Is the CCSD density matrix that of any state? H₃SiAlH₂ with Si–H4 and Si–H5 at 3 Å, (6e, 7o)

The model geometry is Cs, with these bond lengths in Å: Al–Si 2.46; Al–H1 1.59; Al–H2 1.59; Si–H3 1.49; Si–H4, Si–H5 1.50. Angles: H3–Si–Al 113°, H4–Si–Al 111°, H1–Al–Si 121°, H2–Al–Si 120°. Dihedrals: H4–Si–Al–H1 −121°, H3–Si–Al–H1 0°, H2–Al–Si–H3 180°. From there Si–H4 and Si–H5 are set to 3 Å, the pieces moving rigidly. H is the Coulomb Hamiltonian of 6 electrons in the 7 natural orbitals of a ¹A′ CASSCF/cc-pVDZ solution, with 13 inner orbitals (11 a′, 2 a″) kept full. This finite model is defined by its integrals in double precision, and its lower bounds say nothing about the continuum.

Orbitals (Cs labels; main atomic weights; outer means beyond the valence shells):
1 (a′): σ(Al–H1); H1 1s 56%, Al 3p 27%
2 (a′): σ(Si–H4, Si–H5); H4/H5 1s 47%, Si 3p 39%
3 (a″): σ(Si–H4, Si–H5); H4/H5 1s 57%, Si 3p 39%
4 (a′): σ*(Si–H4, Si–H5); H4/H5 1s 52%, Si 3p 31%
5 (a″): σ*(Si–H4, Si–H5); Si 3p 52%, H4/H5 1s 42%
6 (a′): σ*(Al–H1); H1 1s 39%, Al 3p 26%, Al 3s 26%
7 (a″): outer

The determinant Φ with occupations |2220000⟩ lies at −533.3845 hartree. E is H's lowest singlet eigenvalue, in millihartree (mEh) from there, and −E will be called the correlation energy. Which positivity conditions do the CCSD moments break, and does that take the CCSD energy below E?

Energy bounds are rounded outwards (lower ones down, upper ones up), and the Hartree–Fock, MP2, CCSD and CCSD(T) energies towards E. The bounds' gaps, and the percentages that follow, come from the printed numbers.

⟨H⟩ is linear in the one- and two-electron density matrices (the moments), so its minimum under conditions that every state obeys is a lower bound, here certified in interval arithmetic. The minimizing moments are called the optimum. With annihilators a, occupations n = a†a and their total N, ⟨B†B⟩ ≥ 0 for any linear combination B of monomials aa (D), a†a† (Q) or a†a (G). For aaa (T1) or a†aa (T2), the three-electron terms cancel in ⟨B†B + BB†⟩ ≥ 0. The moments are spin-invariant, and obey the sum rules ⟨X(N − 6)⟩ = ⟨XS_z⟩ = 0 for X = 1 or a†a.

Full CI (254 ¹A′ functions) gives a state Ψ with the leading weights |2220000⟩ 0.589, |2111100⟩ 0.164, |2022000⟩ 0.082, |2200200⟩ 0.063, |2002200⟩ 0.042, |2202000⟩ 0.034. Ψ proves E ≤ −179.080 and is numerically exact, so a lower bound's gap to that is its own slack. MP2, CCSD (iterated from the CISD amplitudes) and CCSD(T) are floating-point values for the same H, on the restricted Hartree–Fock solution that Φ relaxes to. Its HOMO–LUMO gap is 0.27 hartree. In mEh from Φ, it lies at −1.214, MP2 at −91.019, CCSD at −178.964 and CCSD(T) at −181.394.

The CCSD moments are symmetrized matrix elements between its left (Λ) and right states. They obey the sum rules and give its energy, but since the two states differ, squares need not be positive. Like the optima, they are uncertified. In this selection, n with no arrow counts both spins, and S is an orbital's spin.
rounded mean of | Ψ | CCSD | DQG+T1+T2 | DQG
n₁ | 1.972 | 1.972 | 1.972 | 1.971
n₂ | 1.562 | 1.467 | 1.561 | 1.541
n₃ | 1.544 | 1.557 | 1.544 | 1.555
n₄ | 0.494 | 0.503 | 0.493 | 0.487
n₅ | 0.401 | 0.474 | 0.401 | 0.416
n₆ | 0.021 | 0.021 | 0.021 | 0.022
n₇ | 0.007 | 0.007 | 0.007 | 0.008
a†₄↑a†₄↓a₂↓a₂↑ | −0.275 | −0.345 | −0.276 | −0.308
a†₅↑a†₅↓a₃↓a₃↑ | −0.256 | −0.322 | −0.256 | −0.288
a†₄↑a†₄↓a₃↓a₃↑ | −0.160 | −0.040 | −0.160 | −0.140
S₄·S₅ | −0.121 | −0.149 | −0.121 | −0.127
S₂·S₅ | −0.025 | −0.074 | −0.025 | −0.025

An eigenvalue is the least value of a condition's mean square over B with coefficients of norm 1. For the CCSD moments:
condition | eigenvalue | its operator B
D | −0.070 | 0.69 a₄↓a₄↑ − 0.56 a₅↓a₅↑ + 0.34 a₂↓a₂↑ − 0.25 a₃↓a₃↑ + 0.11 a₄↓a₂↑ + …
Q | −0.070 | 0.70 a†₃↑a†₃↓ − 0.55 a†₂↑a†₂↓ + 0.31 a†₅↑a†₅↓ − 0.27 a†₄↑a†₄↓ + 0.10 a†₂↑a†₄↓ + …
G | −0.078 | 0.49 a†₃↑a₄↑ + 0.49 a†₃↓a₄↓ − 0.40 a†₂↑a₅↑ − 0.40 a†₂↓a₅↓ + 0.23 a†₅↑a₂↑ + …
T1 | −0.068 | 0.70 a₇↑a₃↓a₃↑ − 0.55 a₇↑a₂↓a₂↑ + 0.31 a₇↑a₅↓a₅↑ − 0.28 a₇↑a₄↓a₄↑ + 0.10 a₇↑a₄↓a₂↑ + …
T2 | −0.083 | 0.31 n₃↓a₃↑ − 0.30 a†₃↓a₄↑a₂↓ − 0.27 n₄↑a₃↑ + 0.27 a†₃↓a₄↓a₂↑ − 0.26 a†₃↓a₂↓a₂↑ + …

CCSD violates D, for example on orbitals 2 [σ(Si–H4, Si–H5)] and 4 [σ*(Si–H4, Si–H5)]. Take B₁ = a₂↓a₂↑ and B₂ = a₄↓a₄↑.
rounded mean of | Ψ | CCSD
B₁†B₁ = n₂↑n₂↓ | 0.696 | 0.621
B₂†B₂ = n₄↑n₄↓ | 0.162 | 0.138
B₁†B₂ = a†₂↑a†₂↓a₄↓a₄↑ | −0.275 | −0.345
In the last column the cross term's size exceeds the Cauchy–Schwarz limit √(0.621×0.138) = 0.293. For B = B₁ + 2B₂, ⟨B†B⟩ = 0.621 + 4×0.138 − 4×0.345 = −0.207, against 0.244 in Ψ.

CCSD violates Q, for example on orbitals 3 [σ(Si–H4, Si–H5)] and 5 [σ*(Si–H4, Si–H5)]. Take B₁ = a†₅↑a†₅↓ and B₂ = a†₃↑a†₃↓.
rounded mean of | Ψ | CCSD
B₁†B₁ = (1−n₅↑)(1−n₅↓) = 1 − n₅↑ − n₅↓ + n₅↑n₅↓ | 0.715 | 0.650
B₂†B₂ = (1−n₃↑)(1−n₃↓) = 1 − n₃↑ − n₃↓ + n₃↑n₃↓ | 0.144 | 0.109
B₁†B₂ = a₅↓a₅↑a†₃↑a†₃↓ = a†₃↑a†₃↓a₅↓a₅↑ | −0.256 | −0.322
In the last column the cross term's size exceeds the Cauchy–Schwarz limit √(0.650×0.109) = 0.266. For B = B₁ + 2B₂, ⟨B†B⟩ = 0.650 + 4×0.109 − 4×0.322 = −0.202, against 0.267 in Ψ.

CCSD violates G, for example on orbitals 2, 3 [σ(Si–H4, Si–H5)] and 4, 5 [σ*(Si–H4, Si–H5)]. Take B₁ = a†₅↓a₂↓ and B₂ = a†₃↑a₄↑.
rounded mean of | Ψ | CCSD
B₁†B₁ = n₂↓(1−n₅↓) = n₂↓ − n₂↓n₅↓ | 0.682 | 0.583
B₂†B₂ = (1−n₃↑)n₄↑ = n₄↑ − n₃↑n₄↑ | 0.129 | 0.072
B₁†B₂ = a†₂↓a₅↓a†₃↑a₄↑ = −a†₂↓a†₃↑a₅↓a₄↑ | −0.216 | −0.241
In the last column the cross term's size exceeds the Cauchy–Schwarz limit √(0.583×0.072) = 0.205. For B = B₁ + 2B₂, ⟨B†B⟩ = 0.583 + 4×0.072 − 4×0.241 = −0.093, against 0.334 in Ψ.

CCSD violates T1, for example on orbitals 3 [σ(Si–H4, Si–H5)], 5 [σ*(Si–H4, Si–H5)] and 7 [outer]. Take B₁ = a₇↑a₅↓a₅↑ and B₂ = a₇↑a₃↓a₃↑ (braces are anticommutators).
rounded mean of | Ψ | CCSD
{B₁†, B₁} = n₅↑n₅↓n₇↑ + (1−n₅↑)(1−n₅↓)(1−n₇↑) = 1 − n₅↑ − n₅↓ − n₇↑ + n₅↑n₅↓ + n₅↑n₇↑ + n₅↓n₇↑ | 0.713 | 0.647
{B₂†, B₂} = n₃↑n₃↓n₇↑ + (1−n₃↑)(1−n₃↓)(1−n₇↑) | 0.146 | 0.112
{B₁†, B₂} = [n₇↑ + (1−n₇↑)]a†₅↑a†₅↓a₃↓a₃↑ = a†₅↑a†₅↓a₃↓a₃↑ | −0.256 | −0.322
In the last column the cross term's size exceeds the Cauchy–Schwarz limit √(0.647×0.112) = 0.269. For B = B₁ + 2B₂, ⟨B†B + BB†⟩ = 0.647 + 4×0.112 − 4×0.322 = −0.193, against 0.273 in Ψ.

CCSD violates T2, for example on orbitals 2 [σ(Si–H4, Si–H5)], 4 [σ*(Si–H4, Si–H5)] and 7 [outer]. Take B₁ = a†₇↓a₂↓a₂↑ and B₂ = a†₇↓a₄↓a₄↑.
rounded mean of | Ψ | CCSD
{B₁†, B₁} = n₂↑n₂↓(1−n₇↓) + (1−n₂↑)(1−n₂↓)n₇↓ = n₇↓ + n₂↑n₂↓ − n₂↑n₇↓ − n₂↓n₇↓ | 0.694 | 0.617
{B₂†, B₂} = n₄↑n₄↓(1−n₇↓) + (1−n₄↑)(1−n₄↓)n₇↓ | 0.164 | 0.142
{B₁†, B₂} = [(1−n₇↓) + n₇↓]a†₂↑a†₂↓a₄↓a₄↑ = a†₂↑a†₂↓a₄↓a₄↑ | −0.275 | −0.345
In the last column the cross term's size exceeds the Cauchy–Schwarz limit √(0.617×0.142) = 0.296. For B = B₁ + 2B₂, ⟨B†B + BB†⟩ = 0.617 + 4×0.142 − 4×0.345 = −0.195, against 0.250 in Ψ.

The lower bounds L are:
conditions | L | gap over −E | seconds
DQ | −313.641 | 75% | 0.07
DQG | −182.506 | 1.9% | 0.1
DQG+T1 | −179.620 | 0.30% | 0.2
DQG+T1+T2 | −179.126 | 0.026% | 1.6
Each comes with an identity ⟨H⟩ − L = a sum of squares, which holds for any moments that obey the sum rules. Split by condition, the certificates found give, in mEh:
certificate | moments | D | Q | G | T1 | T2 | rounding | ⟨H⟩ − L
DQ | Ψ | 100.132 | 34.428 | – | – | – | 0.001 | 134.561
DQ | CCSD | 97.649 | 37.028 | – | – | – | 0.000 | 134.677
DQG | Ψ | 0.864 | 0.156 | 2.405 | – | – | 0.001 | 3.426
DQG | CCSD | −0.276 | 0.305 | 3.514 | – | – | −0.001 | 3.542
DQG+T1 | Ψ | 0.087 | 0.022 | 0.131 | 0.299 | – | 0.001 | 0.540
DQG+T1 | CCSD | −0.126 | −0.240 | 0.292 | 0.731 | – | −0.001 | 0.656
DQG+T1+T2 | Ψ | 0.004 | 0.005 | 0.010 | 0.002 | 0.024 | 0.001 | 0.046
DQG+T1+T2 | CCSD | −0.030 | −0.212 | 0.081 | 0.365 | −0.041 | −0.001 | 0.162

CCSD is at least 0.116 mEh above E (about 0.065% of −E), although no state has its moments. DQG+T1 already shows that CCSD(T) is below E, and DQG+T1+T2 puts it at least 2.268 mEh below (about 1.3% of −E). MP2 is at least 88.061 mEh above E (about 49% of −E).